Proving the ground-state spin of a dimer of σ-, π- and δ-bonded ions with 11 electrons as Hund's coupling varies

The cluster has eight orbitals and 11 electrons, with model parameters in eV:
- ion A: orbitals σ, π, π′ and δ at ε = 0; U = 2, J = 0.3
- ion B: orbitals σ, π, π′ and δ at ε = −0.5; U = 2, J = 0.3
Each atom has Σ εᵢnᵢ + U Σ nᵢ↑nᵢ↓, plus Kanamori's (U − 5J/2)nᵢnⱼ − 2J Sᵢ·Sⱼ + J(c†ᵢ↑c†ᵢ↓cⱼ↓cⱼ↑ + h.c.) for each pair of its orbitals. The hopping −t Σσ (c†ᵢσ cⱼσ + h.c.) has t = 0.4 for A(σ)–B(σ); t = 0.2 for A(π)–B(π) and A(π′)–B(π′); t = 0.05 for A(δ)–B(δ).

Let H(λ) be this Hamiltonian with J multiplied by λ. E(S) is the finite model's lowest energy with 11 electrons and total spin S. Which spin is lowest at each point of 0.2 ≤ λ ≤ 0.8?

Lower bounds are rounded down, intervals where the spin is proved are rounded inwards, and those that contain a crossing outwards. Percentages come from the printed intervals.

Values on a grid prove nothing in between, but each E is a minimum of functions linear in λ, and so is concave. It therefore lies above the chord through any two lower bounds, between their points, and below the straight line ⟨H(λ)⟩ of any one trial state, whose slope is that state's energy of the J terms per unit λ. The lower bounds below come from verified Cholesky factorizations (the numbers of multiplets are 1008 for S = 1/2, 504 for S = 3/2 and 56 for S = 5/2; 1.4 s in all), and the lines from the lowest state at each point, rounded upwards.

λ | E(1/2) ≥ | line above E(1/2) | E(3/2) ≥ | line above E(3/2) | E(5/2) ≥ | line above E(5/2)
0.2 | 43.0052 | 46.2666 − 16.3064λ | 43.0382 | 46.3467 − 16.542λ | 43.1788 | 46.6038 − 17.1242λ
0.4 | 39.7124 | 46.3558 − 16.6083λ | 39.7155 | 46.3892 − 16.6839λ | 39.7534 | 46.6054 − 17.1297λ
0.45 | 38.8804 | 46.3811 − 16.668λ | 38.8804 | 46.4035 − 16.7176λ | 38.8969 | 46.6061 − 17.1314λ
0.5 | 38.0457 | 46.4058 − 16.72λ | 38.0437 | 46.4189 − 16.7501λ | 38.0403 | 46.607 − 17.1332λ
0.8 | 32.9972 | 46.523 − 16.907λ | 32.9934 | 46.5194 − 16.9074λ | 32.8983 | 46.617 − 17.1482λ

The lines above E(5/2) from λ = 0.5 and 0.8 meet at λ ≈ 0.666667, at a height of 35.1849. The nearest rival chord, under E(3/2), is at 35.2380 there and clears both ends too, so S = 5/2 on that whole interval. Between λ = 0.4 and 0.45, the chord under E(3/2) minus the line 46.3558 − 16.6083λ above E(1/2) goes from 0.00302 to −0.001665, which gives S = 1/2 from 0.4 up to 0.432. Between λ = 0.5 and 0.45, the chord under E(3/2) minus the line 46.607 − 17.1332λ above E(5/2) goes from 0.0033 to −0.01666, which gives S = 5/2 from 0.5 down to 0.492. The points were chosen one at a time, each near the middle of a long stretch that was still open. Using every interval's chords and the lines from its two ends, they decide this much:

point added | proved | share of the range left open
0.2 and 0.8 | S = 1/2 on (0.2, 0.275); S = 5/2 on (0.59, 0.8) | 53%
0.5 | S = 1/2 on (0.2, 0.296); S = 5/2 on (0.494, 0.8) | 33%
0.4 | S = 1/2 on (0.2, 0.427); S = 3/2 on (0.478, 0.49); S = 5/2 on (0.493, 0.8) | 9.0%
0.45 | S = 1/2 on (0.2, 0.447); S = 3/2 on (0.458, 0.49); S = 5/2 on (0.492, 0.8) | 2.2%

The doublet and the quartet cross somewhere in 0.447 ≤ λ ≤ 0.458. At λ = 0.45 their lines' slopes are −16.668 and −16.7176, so raising λ favours the quartet. The quartet and the sextet cross somewhere in 0.490 ≤ λ ≤ 0.492. At λ = 0.5 their lines' slopes are −16.7501 and −17.1332, so raising λ favours the sextet.